Ground-state bootstrap of a chain of quartic oscillators

On the whole of ℝ³, with ħ = 1, H = ½(p_x² + p_y² + p_z²) + V and
  V = 0.5(x² + y² + z²) + 0.1(x⁴ + y⁴ + z⁴) + 2(x²y² + y²z²).
Bound the ground energy E₀ on both sides.

Bounds, including derived ones, are rounded outwards (lower ones down, upper ones up). Widths and growth factors come from the printed numbers, and keep two significant digits.

Expanded, V = 0.1x⁴ + 2x²y² + 0.1y⁴ + 2y²z² + 0.1z⁴ + 0.5x² + 0.5y² + 0.5z². The ground state is invariant under z → −z, y → −y, x → −x and (x, z) → (z, x). The partial derivatives of V are
  V_x = 0.4x³ + 4xy² + x
  V_y = 4x²y + 0.4y³ + 4yz² + y
  V_z = 4y²z + 0.4z³ + z
Stationarity, ⟨[H, O]⟩ = 0, gives
  O = xp_x: ⟨p_x²⟩ = 0.4⟨x⁴⟩ + 4⟨x²y²⟩ + ⟨x²⟩
  O = yp_y: ⟨p_y²⟩ = 4⟨x²y²⟩ + 0.4⟨y⁴⟩ + 4⟨y²z²⟩ + ⟨y²⟩
So E₀ = ⟨ε⟩, with ε = 0.3x⁴ + 6x²y² + 0.3y⁴ + 6y²z² + 0.3z⁴ + x² + y² + z².

Every state has ⟨O†O⟩ ≥ 0, and the ground state also has ⟨O†[H, O]⟩ ≥ 0, as O cannot lower its energy. For O = ∂_x + W, with a polynomial W, these are ⟨P⟩ ≥ 0 and ⟨N⟩ ≥ 0, where
  P = xV_x + W² − W_x, N = ½V_xx − 2WV_x + 0.5|∇W|², and likewise in the other variables.

From below:
  O = ∂_x + 1.1x: P₁ = 0.4x⁴ + 4x²y² + 2.21x² − 1.1
  O = ∂_y + 1.2y: P₂ = 4x²y² + 0.4y⁴ + 4y²z² + 2.44y² − 1.2
  O = ∂_z + 1.1z: P₃ = 4y²z² + 0.4z⁴ + 2.21z² − 1.1
  ε − 0.5P₁ − 0.5P₂ − 0.5P₃ = 0.1x⁴ + 2x²y² + 0.1y⁴ + 2y²z² + 0.1z⁴ − 0.105x² − 0.22y² − 0.105z² + 1.7
This equals 1.56 + 1.9x²y² + 1.9y²z² + vᵀGv, where the positive pivots of G's Gaussian elimination show that it is a sum of squares:
  v = (z², y², x², 1), G = [0.1, 0.05, 0, −0.0525; 0.05, 0.1, 0.05, −0.11; 0, 0.05, 0.1, −0.0525; −0.0525, −0.11, −0.0525, 0.14], pivots ≈ 0.10, 0.075, 0.067, 0.019
Hence E₀ ≥ 1.56.

From above:
  O = ∂_x + 2.3x: N₄ = −1.84x⁴ − 18.4x²y² − 4x² + 2y² + 3.145
  O = ∂_y + 2.8y: N₅ = −22.4x²y² − 2.24y⁴ − 22.4y²z² + 2x² − 5y² + 2z² + 4.42
  O = ∂_z + 2.3z: N₆ = −18.4y²z² − 1.84z⁴ + 2y² − 4z² + 3.145
  −ε − 0.25N₄ − 0.24N₅ − 0.25N₆ = 0.16x⁴ + 3.976x²y² + 0.2376y⁴ + 3.976y²z² + 0.16z⁴ − 0.48x² − 0.8y² − 0.48z² − 2.6333
This equals −3.4 + 3.71x²y² + 3.71y²z² + vᵀGv:
  v = (z², y², x², 1), G = [0.16, 0.133, 0, −0.24; 0.133, 0.2376, 0.133, −0.4; 0, 0.133, 0.16, −0.24; −0.24, −0.4, −0.24, 0.7667], pivots ≈ 0.16, 0.13, 0.021, 0.047
Hence E₀ ≤ 3.4.

Give weight 1 to x, y and z and weight 2 to each momentum. Both conditions, for all O up to a total weight, and stationarity, for products of two such O, form a semidefinite program in the moments. Its least and greatest ⟨H⟩ bound E₀, and its duals are checked exactly. The width between the bounds is relative to the zero-point energy, E₀ − min V ≈ 2.10.

constraints | free moments | lower | upper | width | seconds
⟨V⟩ with position moments only | 6 | 0 | none | — | 0.03
weight 2, without ⟨O†[H, O]⟩ ≥ 0 | 6 | 1.62 | none | — | 0.04
weight 2 (13 operators) | 6 | 1.62 | 3.33 | 0.81 | 0.07
weight 3 (32 operators) | 14 | 2.0975 | 2.142 | 0.021 | 0.2
weight 4 (71 operators) | 27 | 2.100774 | 2.10131 | 2.6×10⁻⁴ | 0.5
weight 5 (140 operators) | 49 | 2.10080857 | 2.10080938 | 3.9×10⁻⁷ | 1
weight 6 (259 operators) | 81 | 2.10080869 | 2.10080871 | 9.5×10⁻⁹ | 6

Trial states give E₀ ≤ 2.126 (Hartree product) and E₀ ≤ 2.10080870 (24 oscillator states a variable). The bootstrap's upper bound passes the first at weight 4.

With constraints left out at weight 4, each bound's distance from the opposite end of the best interval, [2.10080869, 2.10080870], grows by the factor in brackets:

restriction | lower | upper
no product of two momenta | 2.10058 (×6.6) | 2.10139 (×1.2)
no O above weight 2 mixes variables | 2.073 (×800) | 2.22 (×240)
⟨O†O⟩ only to weight 3 | 2.0978 (×87) | 2.112 (×22)
no O of weight 4 acts on x or z | 2.0992 (×46) | 2.134 (×66)
no O of weight 4 acts on y | 2.10014 (×19) | 2.128 (×54)

The same constraints bound other means. The further columns are uncertified.

mean of | certified at weight 4 | a loose optimum at weight 2, without ⟨O†[H, O]⟩ ≥ 0 | Hartree product state
x² | [0.33068, 0.33106] | 0.44 | 0.32
y² | [0.26607, 0.26666] | 0.42 | 0.25
x²y² | [0.07602, 0.07620] | 0 within 10⁻⁴ | 0.082
x²z² | [0.11091, 0.11153] | 0.32 | 0.10
x⁴ | [0.32435, 0.32510] | 0.32 | 0.31
p_x² | [0.76512, 0.76536] | 0.57 | 0.77

The covariance of x² and y² is in [−0.01227, −0.01178], so they are anticorrelated. The variance of x is at least 0.33, so the dipole sum rule makes its polarizability at least 4 × 0.33² ≥ 0.435. The harmonic approximation min V + ½Σω, with min V ≈ 0 and ω ≈ 1, 1, 1, gives 1.5, which is provably too low.